Boundary terms in a cluster bound for the t–J model on a two-dimensional net with 8-rings and three sites per cell at n = 2/3

Spin-½ electrons move on an infinite two-dimensional lattice with sites A, B and C in each cell, and the operators c are projected so that no site is doubly occupied. Each cell's bonds, with the far end's cell offset in brackets, are of two types:
  α: A–C, A–C(1,0)
  β: B–C, B–A(0,1)
Coordination numbers are 3 for A and C, and 2 for B.

  H = Σ_bonds [−t T_ij + J(S_i·S_j − (1/4) n_i n_j)],

with T_ij = Σ_σ (c†_iσ c_jσ + h.c.), n_i = n_i↑ + n_i↓ and S_i the spin at i. Here t = 1 and J = 1. There are n = 2/3 electrons per site, or 2 per cell, and e is the ground-state energy per site.

Take the cluster A00 A10 B10 C10 A11, with sites numbered 1 to 5 in that order. Sites are named by position, so B10 is site B of cell (1,0). Which equalities between the means of equivalent operators raise its lower bound on e most, starting from equal weights?

Bounds are rounded outwards (lower ones down, upper ones up), and a tiny safety margin can shift even round values. Gaps and percentages come from the printed numbers.

Averaging a ground state over the lattice's symmetries keeps its energy and gives equivalent terms equal means. The equivalent sites are A ~ C. So if a cluster operator h has the same total coefficient, for each type of term, as one cell of H − μ Σ n_i, then 3e − 2μ = ⟨h⟩, which is at least the lowest level λ of h over all sectors of particle number and Sᶻ. Each bound has its own best μ, and a cluster's means refer to a mixture of the lowest states of h with the right density. The cluster has the bonds α 14 24, β 34 35. Equal weights give
  h = −(T_14 + T_24 + T_34 + T_35) + (S_1·S_4 + S_2·S_4 + S_3·S_4 + S_3·S_5) − 0.25(n_1 n_4 + n_2 n_4 + n_3 n_4 + n_3 n_5) − μ[0.5(n_1 + n_2 + n_4 + n_5) + n_3],
and e ≥ −1.1203 at μ ≈ 0.004. The largest sector has 30 states. Some of the means that should agree are (uncertified)
  T_34 0.379, T_35 0.581;
  S_3·S_4 −0.096, S_3·S_5 −0.261;
  n_3 n_4 0.430, n_3 n_5 0.402;
  n_1 0.627, n_4 0.666, n_5 0.704.

Upper bounds come from trial states. Uncorrelated sites, filled at random, have energy −4/27. A Fermi sea with one fixed spin direction on each site in a doubled cell (a net spin of 0.17 per site, densities that differ by up to 0.57 on equivalent sites) gives e ≤ −0.6801. Separate strips holding 15/16 of the bonds, in matrix-product states of bond dimension 120, give e ≤ −0.8900. A gap is the distance from a lower bound to −0.8900, relative to the energy −4/27 + 0.8900 ≈ 0.7419 gained over the uncorrelated sites.

If operators F and G are equivalent in the lattice, a multiple of F − G may be added to h, and the best one forces ⟨F⟩ = ⟨G⟩. Below, operators are averaged over the permutations generated by (1 2). We write S_ij = ½ c†_i σ c_j + h.c. (σ being the Pauli matrices). For the five types of operator whose means disagree most, among simple ones on up to three orbitals, imposing just the most violated relation gives
  T_35 − T_34, with mean 0.202: e ≥ −1.1118;
  S_3·S_4 − S_3·S_5, with mean 0.165: e ≥ −1.1037;
  n_5 S_3·S_4 − n_4 S_3·S_5, with mean 0.104: e ≥ −1.1061;
  n_4 T_35 − n_5 T_34, with mean 0.100: e ≥ −1.1177;
  n_5 − n_1, with mean 0.077: e ≥ −1.1185.
Each step below makes such trials and keeps the best, reoptimizing all coefficients. An arrow is a translation, and ~ another symmetry.
step | F | G | their sites | ⟨F⟩, ⟨G⟩ before | both after | lower bound | its rise as a share of the starting gap
1 | S_3·S_4 | S_3·S_5 | B10 C10 ~ B10 A11 | −0.096, −0.261 | −0.179 | −1.1037 | 7.2%
2 | T_35 | T_34 | B10 A11 ~ B10 C10 | 0.633, 0.361 | 0.474 | −1.0868 | 7.3%
3 | n_5 | n_1 | A11 → A00 | 0.765, 0.567 | 0.662 | −1.0775 | 4.0%
4 | S_4·S_35 | S_5·S_34 | C10 B10 A11 ~ A11 B10 C10 | −0.108, −0.125 | −0.115 | −1.0768 | 0.3%
5 | n_5 T_34 | n_4 T_35 | A11 B10 C10 ~ C10 B10 A11 | 0.414, 0.406 | 0.404 | −1.0766 | 0.1%

Steps 4 and 5 bring in operators that h did not contain. Rounded to three decimals, the final certificate, at μ = 0.147, adds to h
  0.455(S_3·S_4 − S_3·S_5) + 0.643(T_35 − T_34) + 0.227(n_5 − n_1) + 0.234(S_4·S_35 − S_5·S_34) + 0.089(n_5 T_34 − n_4 T_35).
With 0, 1, 2, … electrons the lowest levels are about 0.00, −2.30, −3.42, −3.524, −3.524, −3.16. The proved minimum gives e ≥ [−3.5239 + 0.147 × 2]/3 ≥ −1.0767. A separate certificate, not shown, has less rounded coefficients, and its own minimum over all particle numbers gives −1.0766.

Optimizing the weights of H's terms imposes 5 relations and gives −1.0772. Whole families add to that:
family | more relations | lower bound | share of that gap closed
+ n_k S_i·S_j | 1 | −1.0765 | 0.4%
+ S_k·S_ij | 1 | −1.0766 | 0.3%
+ the families on up to three orbitals together | 3 | −1.0764 | 0.4%
The single families' largest mismatches at the optimized weights are n_4 S_3·S_5 −0.081 against n_5 S_3·S_4 −0.093; S_4·S_35 −0.108 against S_5·S_34 −0.122.
The family n_k T_ij, with one relation, gains next to nothing alone and has no row. The last row took <0.1 s from a warm start, and the five chosen relations reach 99.5% of its gain over their starting point.

The gap 0.1864 of the best bound splits among the terms of H by the difference of their uncertified means:
term | coefficient per site | mean in the bound | in the best trial state | part of the gap
T_ij on α bonds | −2/3 | 0.5579 | 0.3409 | 0.1447
S_i·S_j on α bonds | 2/3 | −0.1703 | −0.1304 | 0.0266
n_i n_j on α bonds | −1/6 | 0.3565 | 0.4596 | −0.0172
T_ij on β bonds | −2/3 | 0.5334 | 0.5083 | 0.0167
S_i·S_j on β bonds | 2/3 | −0.1661 | −0.1514 | 0.0098
n_i n_j on β bonds | −1/6 | 0.3911 | 0.3568 | 0.0057
These approximate parts add up to 0.1863.

Result: −1.0764 ≤ e ≤ −0.8900, a gap of 25%. The lower bound comes from adding the families on up to three orbitals together, by a separate certificate that is not shown. The best mean-field energy found, −0.6801, is too high by 0.2099 to 0.3963.